Quantum free energy of a uniaxial quartic trap at T = 1

With ħ and Boltzmann's constant 1, H = (p_x² + p_y² + p_z²)/2 + V on the whole of space, and V = x² + y² − 2z² + (x² + y² + z²)². Bound F = −T ln Z, where Z = tr e^(−H/T).

Bounds are rounded outwards (lower ones down, upper ones up), and the gaps between them come from the printed numbers, unless stated otherwise.

Expanded, V = x⁴ + 2x²y² + 2x²z² + y⁴ + 2y²z² + z⁴ + x² + y² − 2z².

Take a Gaussian state centred at 0 with covariances [2/9, 0, 0; 0, 2/9, 0; 0, 0, 4/9] in position and [3/2, 0, 0; 0, 3/2, 0; 0, 0, 5/4] in momentum. By Wick, ⟨x⁴⟩ = 4/27, ⟨x²y²⟩ = 4/81, ⟨x²z²⟩ = 8/81, ⟨y⁴⟩ = 4/27, ⟨y²z²⟩ = 8/81, ⟨z⁴⟩ = 16/27, ⟨x²⟩ = 2/9, ⟨y²⟩ = 2/9 and ⟨z²⟩ = 4/9, so ⟨H⟩ = 17/8 + 4/27 + 8/81 + 16/81 + 4/27 + 16/81 + 16/27 + 2/9 + 2/9 − 8/9 = 1985/648. The covariances' product has eigenvalues (n + ½)² = 1/3, 1/3, 5/9, and those Bose occupations give the entropy S = Σ[(n + 1)ln(n + 1) − n ln n] ≈ 1.17447. Any state has ⟨H⟩ − TS ≥ F (Gibbs–Bogoliubov), so F ≤ 1.8889.

Oscillator states |n,m,l⟩ of frequencies 8/3, 8/3 and 5/3 have ⟨H⟩ = (27/128)n² + (9/32)nm + (9/20)nl + (27/128)m² + (9/20)ml + (27/50)l² + (4387/1920)n + (4387/1920)m + (187/300)l + 1841/800, whose lowest values are 2.301, 3.465, 4.797, 4.797, 5.708, 6.410, 6.410. By Peierls's inequality their Boltzmann factors sum to at most Z, so all those with n, m, l ≤ 9 together give F ≤ 1.8544.

From below, V = (11/3)x² + (11/3)y² + (2/3)z² − 16/9 + P with P = (x² + y² + z² − 4/3)² ≥ 0. Dropping P lowers every level, and leaves a harmonic well with floor −16/9 and ω² = 4/3, 22/3, 22/3. The floor plus Σ T ln(2 sinh(ω/2T)), about −1.7778 + 0.1988 + 1.2850 + 1.2850, gives F ≥ 0.9910.

Another split, picked for its gap in a larger basis, is V = 7x² + 7y² + 4z² − 9 + P with P = (x² + y² + z² − 3)². Now keep P, and let Π project on the harmonic well's states of few quanta. The levels of ΠHΠ bound F from above. Replacing P by the smaller PΠ(ΠPΠ)⁻¹ΠP (Bazley–Fox) bounds it from below, and changes only finitely many harmonic levels, so the rest sum exactly. Gaps are relative to the estimated mean energy above V's minimum, Δ ≈ 3.98.
quanta | states | F ≥ | F ≤ | gap/Δ | time
1 | 4 | 0.361 | 2.457 | 53% | <0.01 s
2 | 10 | 1.465 | 1.979 | 13% | <0.01 s
3 | 20 | 1.707 | 1.805 | 2.5% | 0.01 s
4 | 35 | 1.738 | 1.753 | 0.38% | 0.02 s
6 | 84 | 1.7413 | 1.7450 | 0.093% | 0.05 s
8 | 165 | 1.74197 | 1.74222 | 0.0063% | 0.2 s
11 | 364 | 1.742010 | 1.742029 | 0.00048% | 0.8 s
14 | 680 | 1.7420122 | 1.7420135 | 3.3×10⁻⁵% | 4 s
With 20 states the first levels lie in [2.19, 2.24], [3.34, 3.37], [4.73, 4.76], [4.73, 4.76], [4.98, 6.01], [5.90, 6.81], [5.90, 6.81]. With the first split, 84 states would leave an unrounded gap of 1.0% of Δ. That split's harmonic bound beats the first row's lower bound.

These are the bounds on F over a range of temperatures, with each simple method's parameters chosen anew.
T | harmonic: F ≥ | 680 states | Gaussian: F ≤ | Peierls: F ≤
2 | −1.188 | [−0.186, −0.185] | 0.075 | −0.019
1 | 0.991 | [1.742, 1.743] | 1.889 | 1.855
1/2 | 1.517 | [2.149, 2.150] | 2.242 | 2.236
1/4 | 1.622 | [2.202, 2.203] | 2.277 | 2.273